Certifying the spin gap of the cation of 1,2,4,5-tetramethylenebenzene in the Pariser–Parr–Pople model

The neutral parent is C₁₀H₁₀, with the SMILES [CH2]C1=CC(=C)C(=C)C=C1[CH2]. Its 10 carbons, numbered in that order, have one π orbital each, and the 10 bonds are 1–2–3–4–5, 6–7, 8–9–10, 2–9, 4–6 and 6–8. The Hamiltonian is H = −t Σ hᵢⱼ + U Σ nᵢ↑nᵢ↓ + Σ Vᵢⱼ(nᵢ − 1)(nⱼ − 1), where hᵢⱼ = Σσ (c†ᵢσ cⱼσ + h.c.) hops along a bond. Here t = 2.4 eV and U = 11.26 eV. The geometry is idealized as flat, with bonds of 1.4 Å, regular rings and radial bonds from the rings. The last sum has each pair of atoms once. At r Å apart, Vᵢⱼ is Ohno's form U/√(1 + (Ur/14.4)²) rounded to 0.01 eV, which at the shortest distances gives 7.59 eV at 1.40 Å, 5.25 eV at 2.425 Å and 4.68 eV at 2.80 Å.

For nine π electrons in this finite lattice model, E(S) is the lowest energy with total spin S. Which spin lies lowest, and by how much?

Bounds are rounded outwards (lower ones down, upper ones up). Gaps and percentages come from the rounded numbers.

The Hückel levels are ±5.527, ±3.883, ±3.127, ±1.483 and 0 (twice) eV, so nine free electrons leave an open shell, with one in the two orbitals at 0 eV. That level is spanned by |1⟩ − |3⟩ + |5⟩ and |7⟩ − |8⟩ + |10⟩, which share no atom. The table has the first four of the five possible spins.

S | multiplets | free electrons | E(S) ≤ (Lanczos vector)
1/2 | 27,720 | −28.04 | −22.095
3/2 | 19,800 | −26.56 | −21.444
5/2 | 4,950 | −21.95 | −17.913
7/2 | 440 | −14.94 | −12.408

The trial states suggest Δ = E(3/2) − E(1/2) ≈ 0.651 eV, but a positive lower bound on Δ needs a lower bound on E(3/2) above −22.095 eV. We minimize ⟨H⟩ over moments for which ⟨A†B⟩ is a positive semidefinite matrix, and verify the dual solution in interval arithmetic. The sector enters as ⟨A†Z⟩ = 0 for Z = Σnᵢ − 9 and the total Sᶻ − S and S⁺, which annihilate a multiplet's top state. Moments are averaged over the four permutations of the atoms that preserve H. Rung 0 draws A and B from 1, cᵢσ, nᵢ, nᵢ↑nᵢ↓, cᵢ↑cᵢ↓ and the spins Sᵢ, and each later rung adds a family, all together with adjoints, spin-rotated images and i ↔ j.

rung | added | moments | seconds | E(1/2) ≥ | E(3/2) ≥ | Δ ≥ | Δ ≤
0 | – | 183 and 183 | 0.4 | −29.445 | −28.144 | −6.049 | 8.001
1 | nᵢ↓cᵢ↑ on the 10 atoms | 259 and 259 | 0.3 | −26.639 | −25.266 | −3.171 | 5.195
2 | c†c and cc on all 45 pairs (the D, Q and G conditions) | 2179 and 2179 | 101 | −22.837 | −21.765 | 0.330 | 1.393
3 | Sᶻᵢcⱼ↑ + S⁻ᵢcⱼ↓ on the 10 bonds | 2355 and 2355 | 100 | −22.831 | −21.764 | 0.331 | 1.387
4 | nᵢcⱼ↑ on the 10 bonds | 2676 and 2676 | 123 | −22.789 | −21.753 | 0.342 | 1.345
5 | c†ⱼ↓cᵢ↑cᵢ↓ on the 10 bonds | 3114 and 3114 | 122 | −22.763 | −21.744 | 0.351 | 1.319
6 | Sᶻᵢcₖ↑ + S⁻ᵢcₖ↓ on the 14 pairs i, k two bonds apart | 3993 and 3993 | 169 | −22.708 | −21.730 | 0.365 | 1.264

Rung 2 is the first to prove Δ > 0, and the last bracket is 138% as wide as the expected gap. For the other spins, rung 1 without the condition on S⁺ gives E(S) ≥ −21.624 eV for all S ≥ 5/2. So the ground state is a doublet, and these bounds put every other spin at least 0.365 eV higher. The differences of each rung's two lower bounds, 1.373, 1.072, 1.067, 1.036, 1.019 and 0.978 eV from rung 1 on, are only estimates. At rung 2, a rotation-invariant mixture with only ⟨S²⟩ ≥ 15/4 has 864 moments and gives E(3/2) ≥ −22.158 eV, a loss of 0.393 eV. Keeping Sᶻ = 3/2 but dropping the condition on S⁺ gives −21.774 eV, a loss of 0.009 eV.

Some uncertified moments at rung 6, beside the symmetry-averaged trial states', are:

moment | S = 1/2, optimum | S = 1/2, trial | S = 3/2, optimum | S = 3/2, trial
⟨Sᶻ₁⟩ | 0.097 | 0.096 | 0.293 | 0.297
⟨Sᶻ₂⟩ | −0.015 | −0.025 | −0.006 | −0.012
⟨Sᶻ₃⟩ | 0.087 | 0.108 | 0.175 | 0.179
⟨h₁₂⟩ | 1.314 | 1.358 | 1.123 | 1.137
⟨h₂₃⟩ | 1.051 | 1.062 | 1.071 | 1.093
⟨h₂₉⟩ | 0.712 | 0.699 | 0.852 | 0.844
electrons per orbital at −3.127 | 1.901 | 1.935 | 1.895 | 1.926
electrons per orbital at −1.483 | 1.702 | 1.794 | 1.039 | 1.021
electrons per orbital at 0.000 | 0.634 | 0.570 | 0.979 | 0.990
electrons per orbital at 1.483 | 0.120 | 0.116 | 0.119 | 0.094
electrons per orbital at 3.127 | 0.055 | 0.040 | 0.053 | 0.037

For the plain Hubbard model on the same graph, in units of t, the first rungs give these lower bounds on Δ.

model | E(1/2) ≤ | E(3/2) ≤ | difference | rung 1 | rung 2 | rung 3
Hubbard, U = 1t | −9.885 | −9.499 | 0.386 | 0.260 | 0.365 | 0.368
Hubbard, U = 2t | −8.468 | −8.225 | 0.243 | −0.161 | 0.152 | 0.166
Hubbard, U = 4t | −6.546 | −6.436 | 0.110 | −0.826 | −0.230 | −0.166